Weighted cluster bounds for the attractive Hubbard model on the chain of face-sharing octahedra at n = 5/9

Spin-½ electrons move on an infinite one-dimensional lattice with sites A, B and C in each cell. Each cell's bonds, with the far end's cell offset in brackets, are of two types:
  α (in triangles): A–B, A–C, B–C, with t = 1
  β (between triangles): A–B(1), A–C(1), B–A(1), B–C(1), C–A(1), C–B(1), with t = 0.5
Each site has six bonds.

  H = −Σ_bonds t T_ij + Σ_sites U d_i,

with T_ij = Σ_σ (c†_iσ c_jσ + h.c.), n_i = n_i↑ + n_i↓ and d_i = n_i↑ n_i↓. Here U = −6. There are n = 5/9 electrons per site, or 5/3 per cell, and e is the ground-state energy per site. How well do clusters of 2 to 8 sites, and stars, bound e from below?

Bounds are rounded outwards (lower ones down, upper ones up), and levels are rounded down unless marked “about”. Unless stated otherwise, gaps and percentages come from the printed numbers.

Single bonds. Sharing each site's terms equally among its bonds writes H − μ Σ n_i, with μ = −4.9, as a sum of two-site operators h.
  α, 3 per cell: h = −T_12 − (d_1 + d_2) + (49/60)(n_1 + n_2). Its covalent and even ionic singlets form [[49/30, −2], [−2, 19/30]]. With N = 0 to 4 electrons the lowest levels are 0, −11/60, 17/15 − 0.5√17 ≥ −0.9283, 0.45 and 19/15.
  β, 6 per cell: h = −0.5 T_12 − (d_1 + d_2) + (49/60)(n_1 + n_2). Its covalent and even ionic singlets form [[49/30, −1], [−1, 19/30]]. The levels are 0, 19/60, 17/15 − 0.5√5 ≥ 0.0152, 0.95 and 19/15.
A cell has ⟨Σ n_i⟩ = 5/3, so e ≥ [3 × (−0.9283) + 6 × (0) − 4.9 × 5/3]/3 ≥ −3.6506.

Stars. Give each site its own terms, with μ = −3.2, and half of each of its bonds. Its neighbours then enter through a single orbital 2, with hopping ½√(Σt²).
  Σt² = 2 × 1² + 4 × 0.5², so h = −√0.75 T_12 − 6 d_1 + 3.2 n_1, with lowest levels 0, 1.6 − 0.1√331 ≥ −0.2194, −0.6312, 1.8 − 0.1√271 ≥ 0.1537 and 0.4 for N = 0 to 4.
So e ≥ [3 × (−0.6312) − 3.2 × 5/3]/3 ≥ −2.4090.

Upper bounds come from trial states. Uncorrelated sites, filled at random so as to minimize just the on-site terms, have energy −5/3. A BCS state (on-site pair amplitudes up to 0.36) gives e ≤ −2.1114. Matrix-product states of bond dimension 16, 40 and 100 give e ≤ −2.1770, −2.1876 and −2.1892. A gap is the distance from a lower bound to −2.1892, relative to the energy −5/3 + 2.1892 ≈ 0.5225 gained over the uncorrelated sites.

Anderson's clusters. Averaging a ground state over the lattice's symmetries keeps its energy and gives equivalent terms equal means. All sites are equivalent. So if a cluster operator h has the same total coefficient, for each type of term, as one cell of H − μ Σ n_i, then 3e − (5/3)μ = ⟨h⟩, which is at least the lowest level λ of h over all sectors of particle number and Sᶻ. Each bound has its own best μ, and a cluster's means refer to a mixture of the lowest states of h with the right density. The table gives the lower bound on e when each total is shared equally, and when the shares are optimized. Sites are named by position, so B1 is site B of cell 1.
row | sites | shape | bonds | largest sector | equal weights | optimized | gap | seconds
(a) | A0 B0 C1 | triangle | 1α 2β | 9 | −3.0749 | −2.9847 | 152% | <0.1
(b) | A0 B0 C0 A1 | two triangles | 3α 2β | 36 | −2.8368 | −2.7606 | 109% | 0.1
(c) | A0 B0 C0 A1 B1 | four triangles | 4α 4β | 100 | −2.5047 | −2.4851 | 57% | 0.2
(d) | A0 A1 B1 C1 A2 | three triangles | 3α 4β | 100 | −2.6491 | −2.5196 | 63% | 0.2
(e) | A0 B0 C0 A1 B1 C1 | eight triangles | 6α 6β | 400 | −2.3264 | −2.3264 | 26% | 0.2
(f) | A0 B0 C0 A1 B1 C1 A2 | nine triangles | 6α 8β | 1225 | −2.3524 | −2.2892 | 19% | 2
(g) | A0 B0 A1 B1 C1 A2 B2 | seven triangles | 5α 8β | 1225 | −2.4187 | −2.3395 | 29% | 1
(h) | A0 B0 C0 A1 B1 C1 A2 B2 | eleven triangles | 7α 10β | 4900 | −2.3234 | −2.2627 | 14% | 10
With equal weights (f) and (g) each lose to some smaller cluster. Optimized, (f) with 7 sites beats every equal-weight row.

Number the sites as listed, from 1. Row (a) has bonds α 12, β 13 23. Its optimized weights, at μ = −5.37, round to
  h = −3 T_12 − 3(T_13 + T_23)/2 − 15.56(d_1 + d_2)/2 − 2.44 d_3 + 13.11(n_1 + n_2)/2 + 3 n_3.
With 0, 1, 2, … electrons the lowest levels are about 0.000, 1.14, −0.005, 3.79, 5.56, 12.44, 14.22. The proved minimum gives e ≥ [−0.0046 − 5.37 × 5/3]/3 ≥ −2.9849. A separate certificate, not shown, has less rounded coefficients, and its own minimum over all particle numbers gives −2.9847.

Row (b) has bonds α 12 13 23, β 24 34. Its optimized weights, at μ = −3.02, round to
  h = −2.41(T_12 + T_13)/2 − 0.59 T_23 − 3(T_24 + T_34)/2 − 1.84 d_1 − 11.96(d_2 + d_3)/2 − 4.2 d_4 + 0.87 n_1 + 5.94(n_2 + n_3)/2 + 2.25 n_4.
The levels are about 0.00, −0.81, −3.247, −2.51, −3.259, −1.85, −2.43, −0.29, 0.12. The proved minimum gives e ≥ [−3.2594 − 3.02 × 5/3]/3 ≥ −2.7643. A separate certificate with less rounded coefficients gives −2.7606.

Row (c) has bonds α 12 13 23 45, β 15 24 34 35. Its optimized weights, at μ = −3.03, round to
  h = −0.83 T_12 − 1.34(T_13 + T_23)/2 − 0.83 T_45 − 1.67(T_15 + T_24)/2 − 1.33(T_34 + T_35)/2 − 6.35(d_1 + d_2)/2 − 5.3 d_3 − 6.35(d_4 + d_5)/2 + 3.3(n_1 + n_2)/2 + 2.49 n_3 + 3.3(n_4 + n_5)/2.
The levels are about 0.00, −0.59, −2.406, −1.48, −2.405, −1.25, −2.05, −0.78, −1.52, 0.04, 0.18. The proved minimum gives e ≥ [−2.4059 − 3.03 × 5/3]/3 = −2.4853. A separate certificate with less rounded coefficients gives −2.4851.

Row (f) has bonds α 12 13 23 45 46 56, β 15 16 24 26 34 35 57 67. In its certificate, at μ = −3.19, h is the sum over rows of the coefficient times the average of the operators.
operators | equal share | mean at equal shares (uncertified) | optimized coefficient, rounded
T_ij on α bonds, total −3:
  T_12, T_13 | 1/3 | 0.76 | −0.7
  T_23 | 1/6 | 0.87 | −0.4
  T_45, T_46 | 1/3 | 0.63 | −1.2
  T_56 | 1/6 | 0.88 | −0.7
T_ij on β bonds, total −3:
  T_15, T_16 | 1/4 | 0.34 | −0.87
  T_24, T_34 | 1/4 | 0.40 | −0.68
  T_26, T_35 | 1/4 | 0.29 | −1.01
  T_57, T_67 | 1/4 | 0.62 | −0.44
d_i, total −18:
  d_1 | 1/7 | 0.15 | −1.7
  d_2, d_3 | 2/7 | 0.24 | −4.12
  d_4 | 1/7 | 0.10 | −2.67
  d_5, d_6 | 2/7 | 0.22 | −9.6
  d_7 | 1/7 | 0.21 | 0.09
n_i, total 9.57:
  n_1 | 1/7 | 0.46 | 0.91
  n_2, n_3 | 2/7 | 0.65 | 2.22
  n_4 | 1/7 | 0.34 | 1.4
  n_5, n_6 | 2/7 | 0.64 | 5.02
  n_7 | 1/7 | 0.52 | 0.02
The levels are about 0.00, −0.37, −1.555, −1.552, −1.551, −1.507, −1.42, −1.21, −1.11, −0.77, −0.66, 0.001, 0.15, 0.99, 1.14. The proved minimum gives e ≥ [−1.5551 − 3.19 × 5/3]/3 ≥ −2.2906. A separate certificate with less rounded coefficients gives −2.2892. Equal weights let ⟨T_57⟩ exceed ⟨T_26⟩ by 0.33, and the optimum brings both to about 0.43.

Reweighting (f) gains 0.0632, or 39% of its gap at equal weights. By the unrounded bounds of separate runs, reweighting only T_ij gives 19% of that gain, only n_i gives 8% and only d_i gives 7%. Reweighting all but T_ij gives 43%, all but n_i gives 20% and all but d_i gives 21%.

The gap 0.1000 of (f) splits among the terms of H by the difference of their uncertified means:
term | coefficient per site | mean in the bound | in the best trial state | part of the gap
T_ij on α bonds | −1 | 0.6496 | 0.7283 | −0.0787
T_ij on β bonds | −1 | 0.4319 | 0.2255 | 0.2064
d_i | −6 | 0.2013 | 0.2059 | −0.0276
These approximate parts add up to 0.1001.

Result: −2.2627 ≤ e ≤ −2.1892, a gap of 14%. The lower bound comes from row (h), by a separate certificate that is not shown. The best mean-field energy found, −2.1114, is too high by 0.0778 to 0.1513.